Choosing moments to bound the energy of a C₁₂H₁₂ hydrocarbon with one square in the Pariser–Parr–Pople model

The molecule is C₁₂H₁₂, with the SMILES C=CC=CC(=C)C1=C(C=C)C=C1. Its 12 carbons, numbered in that order, have one π orbital each, and the 12 bonds are 1–2–3–4–5–6, 7–8–9–10, 11–12, 5–7, 7–12 and 8–11. The Hamiltonian is H = −Σ tᵢⱼhᵢⱼ + U Σ nᵢ↑nᵢ↓ + Σ Vᵢⱼ(nᵢ − 1)(nⱼ − 1), where hᵢⱼ = Σσ (c†ᵢσ cⱼσ + h.c.) hops along a bond. The hopping tᵢⱼ is 2.6 eV on 1–2, 3–4, 5–6 and 9–10, 2.2 eV on 2–3, 4–5, 5–7 and 8–9, and 2.4 eV on the other bonds, with U = 11.26 eV. The geometry is idealized as flat, with bonds of 1.4 Å, regular rings, radial bonds from the rings and 120° angles in the chains; 1–2–3–4, 2–3–4–5, 3–4–5–7, 4–5–7–8 and 7–8–9–10 are trans. The last sum has each pair of atoms once. At r Å apart, Vᵢⱼ is Ohno's form U/√(1 + (Ur/14.4)²) rounded to 0.01 eV, which at the shortest distances gives 7.59 eV at 1.40 Å, 6.11 eV at 1.98 Å and 5.25 eV at 2.425 Å.

E₀ is the lowest energy of this finite lattice model with 12 π electrons. Which of 11 families of constraints raise a lower bound on it most cheaply?

Bounds are rounded outwards (lower ones down, upper ones up). Unless stated otherwise, gaps and percentages come from the printed numbers.

The Hückel levels are ±5.5585, ±4.2992, ±3.2862, ±2.6994, ±1.4051 and 0 (twice) eV, so 12 free electrons leave an open shell, with two in the two orbitals at 0 eV, at a total of −34.50 eV. With the interaction, the best determinant found, which breaks spin symmetry with |n↑ − n↓| up to 0.60, gives E₀ ≤ −23.370 eV, and a Lanczos vector of spin 0 over 853,776 determinants gives E₀ ≤ −24.923 eV. Their difference, 1.553 eV, serves as the correlation energy.

A ground state makes the matrix ⟨A†B⟩ positive semidefinite for A, B in any list of operators, and has ⟨A†(Σnᵢ − 12)⟩ = 0, so the least ⟨H⟩ under these conditions is a lower bound. The first list has 1, cᵢσ, nᵢ, nᵢ↑nᵢ↓, cᵢ↑cᵢ↓, the spins Sᵢ and their adjoints. Averaging over spin rotations and particle–hole conjugation leaves 312 unknown moments, and the bound is −34.497 eV, which up to rounding is no better than dropping the interaction. No state has the optimal moments found. They make atom 2 empty, single and double with probabilities p₀ = 0.000, p₁ = 1.000 and p₂ = 0.000, for which Cauchy–Schwarz limits √(⟨h₁₂⟩² + ⟨h₂₃⟩²) to √(8p₁)(√p₀ + √p₂) = 0.00, yet they have √(1.820² + 0.821²) = 2.00.

At atom 5 the equations of motion are
  [c₅↑, H] = −2.2c₄↑ − 2.6c₆↑ − 2.2c₇↑ + 11.26n₅↓c₅↑ + φc₅↑,
  [n₅↓c₅↑, H] = 11.26n₅↓c₅↑ + φn₅↓c₅↑ − 2.2(n₅↓c₄↑ − S⁻₅c₄↓ + c†₄↓c₅↑c₅↓) − 2.6(n₅↓c₆↑ − S⁻₅c₆↓ + c†₆↓c₅↑c₅↓) − 2.2(n₅↓c₇↑ − S⁻₅c₇↓ + c†₇↓c₅↑c₅↓),
where φ = 7.59(n₄ − 1) + 7.59(n₆ − 1) + 7.59(n₇ − 1) + 5.25(n₃ − 1) + … is the potential of the other atoms.
They suggest some of these 11 candidates, each taken together with adjoints, spin-rotated images and i ↔ j:
- Hubbard operators: nᵢ↓cᵢ↑ on the 12 atoms
- bond hops: c†ᵢσ cⱼσ′ on the 12 bonds
- spin-dressed electrons: Sᶻᵢcⱼ↑ + S⁻ᵢcⱼ↓ on the 12 bonds
- charge-dressed electrons: nᵢcⱼ↑ on the 12 bonds
- pair-dressed holes: c†ⱼ↓cᵢ↑cᵢ↓ on the 12 bonds
- exchange operators: Sᵢ·Sⱼ on the 12 bonds
- assisted hops: Σσ (nᵢ,−σ − ½)c†ᵢσ cⱼσ on the 12 bonds
- distant spin dressings: Sᶻᵢcₖ↑ + S⁻ᵢcₖ↓ on the 13 pairs i, k two bonds apart
- distant pairs: cᵢσ cₖσ′ on the 13 pairs i, k two bonds apart
- two-site density matrices: ρ ⪰ 0 on the 12 bonds
- three-site density matrices: ρ ⪰ 0 on the 15 connected triples

Each round tries every candidate left. The table gives the share of the remaining gap that it closes, and in brackets the moments that it adds. Of those that close at least 2% and a third of the round's largest share, the best per added moment is kept. A row ends when its family is kept. We stop after six rounds. Figures for sets whose bounds aren't printed use unrounded values.

candidate | round 1 | round 2 | round 3 | round 4 | round 5 | round 6
Hubbard operators | 53% (96) | 42% (84)
bond hops | 76% (367) | 68% (367) | 56% (367)
spin-dressed electrons | 0% (249) | 29% (237) | 21% (357) | 37% (342)
charge-dressed electrons | 46% (249) | 27% (237) | 41% (357) | 21% (342) | 42% (546) | 25% (486)
pair-dressed holes | 36% (222) | 15% (222) | 3% (342) | 6% (312) | 20% (546) | 15% (486)
exchange operators | 0% (186) | 0% (186) | 0% (186) | 0% (318) | 1% (288) | <0.1% (243)
assisted hops | 32% (750) | 21% (738) | 9% (738) | 14% (708) | 22% (708) | 10% (588)
distant spin dressings | 0% (278) | 4% (278) | 9% (408) | 22% (408) | 6% (630) | 10% (630)
distant pairs | 0% (312) | 1% (312) | 0% (286) | 1% (239) | 0% (239) | 1% (239)
two-site density matrices | 27% (12)
three-site density matrices | 60% (548) | 45% (536) | 41% (510) | 39% (435) | 42% (375)

round | added | moments | largest block | seconds for the kept set | E₀ ≥ | gap/correlation energy
1 | two-site density matrices | 324 | 13 | 0.2 | −31.901 | 449%
2 | Hubbard operators | 408 | 24 | 0.3 | −28.990 | 262%
3 | bond hops | 775 | 25 | 1.1 | −26.713 | 115%
4 | spin-dressed electrons | 1117 | 48 | 1.4 | −26.055 | 73%
5 | three-site density matrices | 1492 | 48 | 4.6 | −25.577 | 42%
6 | charge-dressed electrons | 1978 | 72 | 8.7 | −25.412 | 31%

The spin-dressed electrons work together with the two-site density matrices: they raise the bound by under 0.001 eV in round 1, but by 1.998 eV in round 2. Once the bond hops are in, the gain from charge-dressed electrons falls from 1.667 eV to 0.383 eV. Leaving one family out of the final set multiplies its gap by 1.00 (two-site density matrices), 1.20 (Hubbard operators), 2.8 (bond hops), 1.90 (spin-dressed electrons), 1.35 (three-site density matrices) and 1.34 (charge-dressed electrons).

Here are some uncertified moments of the optima found, beside the trial state's. Spin correlations are left out where the energy needn't fix them yet.

moment | round 1 | round 2 | round 6 | trial state
⟨n₁↑n₁↓⟩ | 0.102 | 0.158 | 0.162 | 0.164
⟨n₂↑n₂↓⟩ | 0.102 | 0.184 | 0.180 | 0.182
⟨n₃↑n₃↓⟩ | 0.081 | 0.199 | 0.179 | 0.182
⟨n₄↑n₄↓⟩ | 0.081 | 0.195 | 0.179 | 0.180
⟨n₅↑n₅↓⟩ | 0.072 | 0.202 | 0.199 | 0.197
⟨h₁₂⟩ | 1.607 | 1.710 | 1.747 | 1.772
⟨h₂₃⟩ | 1.176 | 0.859 | 0.698 | 0.657
⟨h₃₄⟩ | 1.468 | 1.633 | 1.653 | 1.685
⟨h₄₅⟩ | 0.945 | 0.788 | 0.704 | 0.631
⟨h₅₆⟩ | 1.376 | 1.481 | 1.494 | 1.599
⟨S₁·S₂⟩ | – | – | −0.438 | −0.445
⟨S₂·S₃⟩ | – | – | −0.088 | −0.071
⟨S₃·S₄⟩ | – | – | −0.396 | −0.401
⟨S₄·S₅⟩ | – | – | −0.083 | −0.063

The mean occupations per one-electron orbital, each rounded on its own, are:

level | round 1 | round 2 | round 6 | trial state
−5.5585 | 1.998 | 1.996 | 1.970 | 1.964
−4.2992 | 1.994 | 1.991 | 1.963 | 1.960
−3.2862 | 1.978 | 1.976 | 1.945 | 1.936
−2.6994 | 1.987 | 1.966 | 1.927 | 1.911
−1.4051 | 1.974 | 1.898 | 1.886 | 1.880
0.0000 | 1.000 | 1.000 | 1.000 | 1.000
1.4051 | 0.026 | 0.102 | 0.114 | 0.120
2.6994 | 0.013 | 0.034 | 0.073 | 0.089
3.2862 | 0.022 | 0.024 | 0.055 | 0.064
4.2992 | 0.006 | 0.009 | 0.037 | 0.040
5.5585 | 0.002 | 0.004 | 0.030 | 0.036

With the multipliers checked in interval arithmetic, the families kept give −25.412 ≤ E₀ ≤ −24.923 eV.